From DQ towards DQG, one inequality at a time: triplet diaminocarbene (H₂NCNH₂) with N1–H2 at 1.7 Å, (6e, 6o)

The model geometry, chosen for the triplet, is C2, with these bond lengths in Å: each C–N 1.38; N1–H1, N2–H4 1.02; N1–H2, N2–H3 1.01. Angles: N2–C–N1 124°, H1–N1–C 117°, H2–N1–C 115°. Dihedrals: N2–C–N1–H1 −80°, H2–N1–C–N2 147°. From there N1–H2 is set to 1.7 Å, the pieces moving rigidly. H is the Coulomb Hamiltonian of 6 electrons in the 6 natural orbitals of a triplet CASSCF/cc-pVDZ solution, with 9 inner orbitals kept full. This finite model is defined by its integrals in double precision, and its lower bounds say nothing about the continuum.

Orbitals (main atomic weights):
1: σ(N2–H4); N2 2p 50%, H4 1s 36%
2: σ(N1–H2); N1 2p 50%, H2 1s 43%
3: on C; C 2p 65%, C 2s 17%
4: on C; C 2p 72%, N2 2p 9%
5: σ*(N1–H2); H2 1s 51%, N1 2p 38%
6: σ*(N2–H4); H4 1s 56%, N2 2p 26%

The determinant Φ with occupations |221100⟩ and unpaired spins up lies at −148.8519 hartree. E is H's lowest triplet eigenvalue, in millihartree (mEh) from there, and −E will be called the correlation energy. Starting from the DQ lower bound, how much does each short violated inequality of type G buy?

Energy bounds are rounded outwards (lower ones down, upper ones up). The gaps and percentages that follow come from the printed numbers.

⟨H⟩ is linear in the one- and two-electron density matrices (the moments), so its minimum under conditions that every state obeys is a lower bound, here certified in interval arithmetic. The minimizing moments are called the optimum. With annihilators a, occupations n = a†a and their total N, ⟨B†B⟩ ≥ 0 for any linear combination B of monomials aa (D), a†a† (Q) or a†a (G). With S_z = S = 1, the sum rules are ⟨X(N↑ − 4)⟩ = ⟨X(N↓ − 2)⟩ = ⟨XS₊⟩ = 0 for X = 1 or a†a.

Full CI (189 triplet functions) gives a state Ψ with the leading weights |221100⟩ 0.904, |201120⟩ 0.073, |021102⟩ 0.0077, |211110⟩ 0.0042, |211020⟩ 0.0041, |201210⟩ 0.0035 and occupations 1.982, 1.835, 1.000, 0.999, 0.166, 0.018. Ψ proves E ≤ −74.2969 and is numerically exact, so a lower bound's gap to that is its own slack. DQ gives E ≥ −96.7, a gap of 30% of the correlation energy, and DQG gives E ≥ −74.4360 (0.19%, in 0.7 s). Each step below finds a few monomials that expose a violation in the last optimum, imposes the condition on all their combinations (a small block of its matrix), and minimizes again. Progress is given as a share of the way from DQ to DQG. Moments are uncertified, and those of the DQ optimum include the occupations 1.945, 1.277, 0.997, 0.992, 0.734, 0.055.

Step 1. The optimum violates G on orbitals 2 [σ(N1–H2)], 3, 4 [on C] and 5 [σ*(N1–H2)]. Take B₁ = a†₅↑a₃↓ and B₂ = a†₂↑a₄↓.
rounded mean of | Ψ | DQ
B₁†B₁ = n₃↓(1−n₅↑) = n₃↓ − n₃↓n₅↑ | 0.000 | −0.041
B₂†B₂ = (1−n₂↑)n₄↓ = n₄↓ − n₂↑n₄↓ | 0.004 | −0.045
B₁†B₂ = a†₃↓a₅↑a†₂↑a₄↓ = a†₂↑a†₃↓a₅↑a₄↓ | 0.000 | −0.114
The last column's −0.045 for B₂ is already impossible, and the cross term makes it worse. For B = B₁ + B₂, ⟨B†B⟩ = −0.041 − 0.045 − 2×0.114 = −0.314, against 0.004 in Ψ. Then E ≥ −96.0, up by 0.7, and 3.1% of the way.

Step 2. The optimum violates G on orbitals 2 [σ(N1–H2)] and 3 [on C]. For B = a†₂↑a₃↓, B†B = (1−n₂↑)n₃↓ = n₃↓ − n₂↑n₃↓ has the rounded mean 0.000 in Ψ, but −0.134 in that optimum. Then E ≥ −89.9, up by 6.1, and 31% of the way.

Step 3. The optimum violates G on orbitals 4 [on C] and 5 [σ*(N1–H2)]. For B = a†₅↑a₄↓, B†B = n₄↓(1−n₅↑) = n₄↓ − n₄↓n₅↑ has the mean 0.001 in Ψ, but −0.056 in that optimum. Then E ≥ −87.2, up by 2.7, and 43% of the way.

Step 4. The optimum violates G on orbitals 2 [σ(N1–H2)], 3, 4 [on C] and 5 [σ*(N1–H2)]. Take B₁ = a†₄↑a₅↓ and B₂ = a†₃↑a₂↓.
rounded mean of | Ψ | after step 3
B₁†B₁ = (1−n₄↑)n₅↓ = n₅↓ − n₄↑n₅↓ | 0.004 | −0.003
B₂†B₂ = n₂↓(1−n₃↑) = n₂↓ − n₂↓n₃↑ | 0.000 | −0.007
B₁†B₂ = a†₅↓a₄↑a†₃↑a₂↓ = a†₃↑a†₅↓a₄↑a₂↓ | 0.000 | −0.021
The last column's −0.007 for B₂ is already impossible, and the cross term makes it worse. For B = B₁ + B₂, ⟨B†B⟩ = −0.003 − 0.007 − 2×0.021 = −0.052, against 0.004 in Ψ. Then E ≥ −87.1, up by 0.1, and 43% of the way.

Step 5. The optimum violates G on orbitals 3 [on C] and 5 [σ*(N1–H2)]. For B = a†₃↑a₅↓, B†B = (1−n₃↑)n₅↓ = n₅↓ − n₃↑n₅↓ has the mean 0.001 in Ψ, but −0.018 in that optimum. Then E ≥ −86.6, up by 0.5, and 45% of the way.

Step 6. The optimum violates G on orbitals 2 [σ(N1–H2)] and 3, 4 [on C]. Take B₁ = a†₃↑a₄↓ and B₂ = a†₃↑a₂↓.
rounded mean of | Ψ | after step 5
B₁†B₁ = (1−n₃↑)n₄↓ = n₄↓ − n₃↑n₄↓ | 0.000 | 0.004
B₂†B₂ = n₂↓(1−n₃↑) = n₂↓ − n₂↓n₃↑ | 0.000 | 0.000
B₁†B₂ = (1 − n₃↑)a†₄↓a₂↓ | 0.000 | 0.019
In the last column B₂ has a mean square of about zero, which by Cauchy–Schwarz leaves no room for such a cross term. For B = B₁ − B₂, ⟨B†B⟩ = 0.004 + 0.000 − 2×0.019 = −0.034, against 0.000 in Ψ. Then E ≥ −86.1, up by 0.5, and 48% of the way.

Step 7. The optimum violates G on orbitals 2 [σ(N1–H2)] and 4 [on C]. For B = a†₄↑a₂↓, B†B = n₂↓(1−n₄↑) = n₂↓ − n₂↓n₄↑ has the mean 0.001 in Ψ, but −0.010 in that optimum. Then E ≥ −85.9, up by 0.2, and 49% of the way.

Step 8. The optimum violates G on orbitals 3, 4 [on C] and 5 [σ*(N1–H2)]. Take B₁ = a†₅↑a₄↓ and B₂ = a†₅↑a₃↓.
rounded mean of | Ψ | after step 7
B₁†B₁ = n₄↓(1−n₅↑) = n₄↓ − n₄↓n₅↑ | 0.001 | 0.000
B₂†B₂ = n₃↓(1−n₅↑) = n₃↓ − n₃↓n₅↑ | 0.000 | 0.000
B₁†B₂ = (1 − n₅↑)a†₄↓a₃↓ | 0.000 | 0.011
In the last column B₁ has a mean square of about zero, which by Cauchy–Schwarz leaves no room for such a cross term. For B = B₁ − B₂, ⟨B†B⟩ = 0.000 + 0.000 − 2×0.011 = −0.022, against 0.001 in Ψ. Then E ≥ −85.7, up by 0.2, and 49% of the way.

Step 9. The optimum violates G on orbitals 4 [on C] and 5 [σ*(N1–H2)]. Take B₁ = a†₅↑a₅↓ and B₂ = a†₅↑a₄↓.
rounded mean of | Ψ | after step 8
B₁†B₁ = (1−n₅↑)n₅↓ = n₅↓ − n₅↑n₅↓ | 0.000 | 0.007
B₂†B₂ = n₄↓(1−n₅↑) = n₄↓ − n₄↓n₅↑ | 0.001 | 0.000
B₁†B₂ = (1 − n₅↑)a†₅↓a₄↓ | 0.000 | −0.013
In the last column B₂ has a mean square of about zero, which by Cauchy–Schwarz leaves no room for such a cross term. For B = B₁ + B₂, ⟨B†B⟩ = 0.007 + 0.000 − 2×0.013 = −0.019, against 0.001 in Ψ. Then E ≥ −85.1, up by 0.6, and 52% of the way.

Step 10. The optimum violates G on orbitals 5 [σ*(N1–H2)] and 6 [σ*(N2–H4)]. For B = a†₅↑a₆↓, B†B = (1−n₅↑)n₆↓ = n₆↓ − n₅↑n₆↓ has the mean 0.008 in Ψ, but −0.006 in that optimum. Then E ≥ −84.9, up by 0.2, and 53% of the way.

Some later steps, taken in the same way:
step | type | the block's lowest eigenvalue | E ≥ | of the way | gap over −E
15 | G | −0.012 | −84.3 | 56% | 13%
20 | G | −0.0080 | −83.3 | 60% | 12%
30 | G | −0.0088 | −82.6 | 63% | 11%
40 | G | −0.0035 | −81.5 | 68% | 9.7%

At step 10, withdrawing the block of step 1, 2, 3, 4, 5, 6, 7, 8, 9 or 10 would cost 0.4, 0.1, under 0.1, 0.1, 0.2, 0.2, 0.2, 0.2, 0.7 or 0.2 mEh. After step 40, the whole matrix still has an eigenvalue of −0.073 in G.